H₂⁺ at a bond length of 2 in a spheroidal cavity: a moment bootstrap for the energy, and which identities to add

An electron moves around two fixed nuclei on the z axis: A, of charge 1, at z = −1, and B, of charge 1, at z = 1. Its distances are a from A and b from B. A hard wall confines it to a + b ≤ 4. E is the ground-state energy. In atomic units, without the constant Coulomb energy between A and B,
  H = −∇²/2 + V, with V = −1/a − 1/b.
A large variational calculation gives E ≈ −0.50945 (computed). The task is to prove a lower bound without a basis set.

The configurations are |a − b| ≤ 2 ≤ a + b ≤ 4. Let c = (a² + b² − 4)/(2ab), the cosine of the angle between the directions to A and B. The lowest state is unique and has no nodes, so it is a function of a and b that is symmetric in a and b. With Δ = ∇²,
  |∇a|² = 1, |∇b|² = 1, ∇a·∇b = c, Δa = 2/a, Δb = 2/b.

Let ψ be the lowest state, ⟨X⟩ the mean of X with weight |ψ|², and g = ∇ ln ψ. For any function f, ⟨f(H − E)⟩ = 0, which after integrating by parts reads
  ⟨f|g|²/2 + f(V − E) − Δf/4⟩ = 0.
For any vector field Y, integrating by parts gives
  ⟨Y·g + div Y/2⟩ = 0,
where div(h∇v) = ∇h·∇v + hΔv. Here Y and ∇f must stay bounded near the charges, have no jumps, and grow at most like a power, so that no boundary term is left. The bootstrap keeps a few of these identities, forgets that they come from a wave function, and allows any probability distribution of the configuration and of g that satisfies them. The bound is the lowest energy of any allowed distribution. An identity that this distribution already satisfies can't improve it alone. One that it violates may not either, if other distributions tie with it. To prove a bound, add the identities with multipliers, so that f and Y become sums. Completing the square in g gives
  ⟨f(V − E) − Δf/4 + div Y/2 − |Y|²/(2f)⟩ ≤ 0, provided that f ≥ 0.
So if the function in these brackets is nowhere negative with E₀ in place of E, then (E − E₀)⟨f⟩ ≥ 0, and E ≥ E₀. “Proved” means that this was verified rigorously for all configurations by Bernstein subdivision. Proved bounds are rounded down, and the gaps and their percentages come from the bounds and E as printed. Limits are for ε → 0⁺, and a vanishing probability can still add to a mean that is large there. The distributions are rounded, so they meet even the kept identities only to within about 3% of their terms.

Each round scans a list of 16 simple identities for single additions, taking each f with its matching Y. It also looks for groups, by adding all the identities up to some degree and, if they gain, dropping the least useful in turn. It sets aside additions that gain too little, are numerically doubtful, or would bring more than 6 new identities or 17 in all. Of the rest it keeps the one with the largest estimate of ln(old gap/new gap)/(n + 1), even if another has a better bound. Here n is the number of identities added, and the gap is to the computed E. Any other additions shown are picked afterwards, and only if their bounds are worse and don't nearly tie. The tests on the distributions also come afterwards, and play no part in the choice.

Start with (1) and (2):
  (1) f = 1: ⟨|g|²⟩/2 − ⟨1/a⟩ − ⟨1/b⟩ − E = 0.
  (2) Y = ∇a + ∇b: ⟨∇a·g⟩ + ⟨∇b·g⟩ + ⟨1/a⟩ + ⟨1/b⟩ = 0.
With f = 1 and Y = ∇a + ∇b, E ≥ −2 is proved, which leaves a gap of 1.5 to the computed E.
The allowed distribution with the lowest energy is about this one (computed), which no wave function has:
  probability 1 at a = 3 − ε, b = 1 − ε (at the wall, on the axis, on the side of B), with g = −∇a − ∇b
  probability 2.7ε at a = 2 + ε, b = ε (at B), with g = −∇a − ∇b

Round 1. Some of the candidate identities, tested on this distribution with E = −2:
  (3) Y = a∇a + b∇b: ⟨a∇a·g⟩ + ⟨b∇b·g⟩ + 3 = 0.
    Here the left side is −6.00 − 2.00 + 3.00 ≈ −5.00.
  (4) Y = a∇b + b∇a: ⟨b∇a·g⟩ + ⟨a∇b·g⟩ + ⟨a/b⟩ + ⟨b/a⟩ + ⟨c⟩ = 0.
    Here the left side is −2.00 − 6.00 + 8.40 + 0.33 + 1.00 ≈ 1.73.
  (5) Y = a²∇a + b²∇b: ⟨a²∇a·g⟩ + ⟨b²∇b·g⟩ + 2⟨a⟩ + 2⟨b⟩ = 0.
    Here the left side is −18.0 − 2.0 + 6.0 + 2.0 ≈ −12.0.
Adding identities to those kept so far would give (computed):
  (3): E ≥ −1.44
  (4): E ≥ −1.36
  (3) and (4): E ≥ −1.12
  (5): E ≥ −1.45
Keep (3) and (4). With f = 1 and Y = (0.64 − 0.17a + 0.2b)∇a + (0.64 + 0.2a − 0.17b)∇b, E ≥ −1.13 is proved, which leaves a gap of 0.62.
The allowed distribution with the lowest energy is about this one (computed), which no wave function has:
  probability 0.6 at a = 2.65 − ε, b = 1.35 − ε (at the wall, on the side of B), with g = −0.46∇a − 0.941∇b
  probability 0.4 at a = 1.81, b = 0.45 (on the side of B), with g = −0.422∇a − 0.926∇b

Round 2. Some of the candidate identities, tested on this distribution with E = −1.13:
  (6) f = a²b + ab²: ⟨(a²b + ab²)|g|²⟩/2 − ⟨a²/b⟩/2 − 3⟨a⟩/2 − ⟨b²/a⟩/2 − 3⟨b⟩/2 − ⟨a²⟩ − 2⟨ab⟩ − ⟨ac⟩ − ⟨b²⟩ − ⟨bc⟩ − E⟨a²b + ab²⟩ = 0.
    Here the left side is 7.5 − 3.0 − 3.5 − 0.2 − 1.5 − 5.5 − 4.9 − 0.8 − 1.2 − 0.5 + 10.5 ≈ −3.1.
  (7) Y = a²b∇a + ab²∇b: ⟨a²b∇a·g⟩ + ⟨ab²∇b·g⟩ + 4⟨ab⟩ + ⟨a²c⟩/2 + ⟨b²c⟩/2 = 0.
    Here the left side is −6.32 − 3.75 + 9.89 + 1.22 + 0.36 ≈ 1.40.
  (5) as above.
    Here the left side is −4.79 − 1.43 + 4.63 + 1.98 ≈ 0.39.
  (8) f = a² + b²: ⟨(a² + b²)|g|²⟩/2 − 3 − ⟨a²/b⟩ − ⟨a⟩ − ⟨b²/a⟩ − ⟨b⟩ − E⟨a² + b²⟩ = 0.
    Here the left side is 5.01 − 3.00 − 6.03 − 2.31 − 0.46 − 0.99 + 7.57 ≈ −0.21.
  (9) Y = a²∇b + b²∇a: ⟨b²∇a·g⟩ + ⟨a²∇b·g⟩ + ⟨a²/b⟩ + ⟨b²/a⟩ + ⟨ac⟩ + ⟨bc⟩ = 0.
    Here the left side is −1.21 − 6.31 + 6.03 + 0.46 + 0.84 + 0.49 ≈ 0.30.
  (10) f = a + b: ⟨(a + b)|g|²⟩/2 − ⟨1/a⟩/2 − ⟨1/b⟩/2 − 2 − ⟨a/b⟩ − ⟨b/a⟩ − E⟨a + b⟩ = 0.
    Here the left side is 2.37 − 0.22 − 0.67 − 2.00 − 2.79 − 0.41 + 3.73 ≈ 0.01.
  (11) Y = a²b∇b + ab²∇a: ⟨ab²∇a·g⟩ + ⟨a²b∇b·g⟩ + 3⟨a²⟩/2 + 3⟨b²⟩/2 + 2⟨abc⟩ = 0.
    Here the left side is −3.20 − 7.59 + 8.29 + 1.76 + 2.70 ≈ 1.96.
Adding identities to those kept so far would give (computed):
  (5): no gain (meaning under about 1% of what is left to gain)
  (5), (8) and (9): E ≥ −1.09
  (10): no gain
  (6), (7) and (11): E ≥ −0.98
Keep (6), (7) and (11). Leaving one of them out would give, for example (computed):
  (6) and (7) alone: E ≥ −1.03
  (6) and (11) alone: E ≥ −0.99
With f = 1 − 0.06a²b − 0.06ab² and Y = (0.817 − 0.26a + 0.07b + 0.02a²b − 0.07ab²)∇a + (0.817 + 0.07a − 0.26b − 0.07a²b + 0.02ab²)∇b, E ≥ −1 is proved, which leaves a gap of 0.49.
The allowed distribution with the lowest energy is about this one (computed), which no wave function has:
  probability 0.544 at a = 1.9, b = 0.5 (on the side of B), with g = −0.418∇a − 0.815∇b
  probability 0.41 at a = 2.07 − ε, b = 1.93 − ε (at the wall, on the side of B), with g = −0.961∇a − 0.86∇b
  probability 0.046 at a = 2 − ε, b = 2 − ε (at the wall, in the midplane), with g = −0.925∇a − 0.925∇b

Round 3. Some of the candidate identities, tested on this distribution with E = −1:
  (9) as above.
    Here the left side is −2.43 − 4.15 + 4.93 + 0.90 + 0.40 + 0.42 ≈ 0.07.
  (12) Y = ab∇a + ab∇b: ⟨ab∇a·g⟩ + ⟨ab∇b·g⟩ + ⟨a(3 + c)⟩/2 + ⟨b(3 + c)⟩/2 = 0.
    Here the left side is −2.72 − 2.86 + 3.16 + 1.94 ≈ −0.48.
  (13) f = ab: ⟨ab|g|²⟩/2 − ⟨a/b⟩/2 − ⟨b/a⟩/2 − ⟨a⟩ − ⟨b⟩ − ⟨c⟩/2 − E⟨ab⟩ = 0.
    Here the left side is 2.48 − 1.28 − 0.29 − 1.97 − 1.16 − 0.09 + 2.34 ≈ 0.03.
  (5) as above.
    Here the left side is −3.40 − 2.41 + 3.95 + 2.31 ≈ 0.45.
  (8) as above.
    Here the left side is 5.39 − 3.00 − 4.93 − 1.97 − 0.90 − 1.16 + 5.75 ≈ −0.82.
Adding identities to those kept so far would give (computed):
  (9): E ≥ −0.94
  (12): E ≥ −0.88
  (13): E ≥ −0.86
  (5): E ≥ −0.90
  (5), (8) and (9): E ≥ −0.89
Keep (13). With f = 1 + 0.6ab − 0.21a²b − 0.21ab² and Y = (0.57 + 0.03a + 0.36b − 0.08a²b − 0.09ab²)∇a + (0.57 + 0.36a + 0.03b − 0.09a²b − 0.08ab²)∇b, E ≥ −0.88 is proved, which leaves a gap of 0.37.
One more round was tried, but did not end in a better proved bound.

With 8 identities, the gap is 25% of the first one.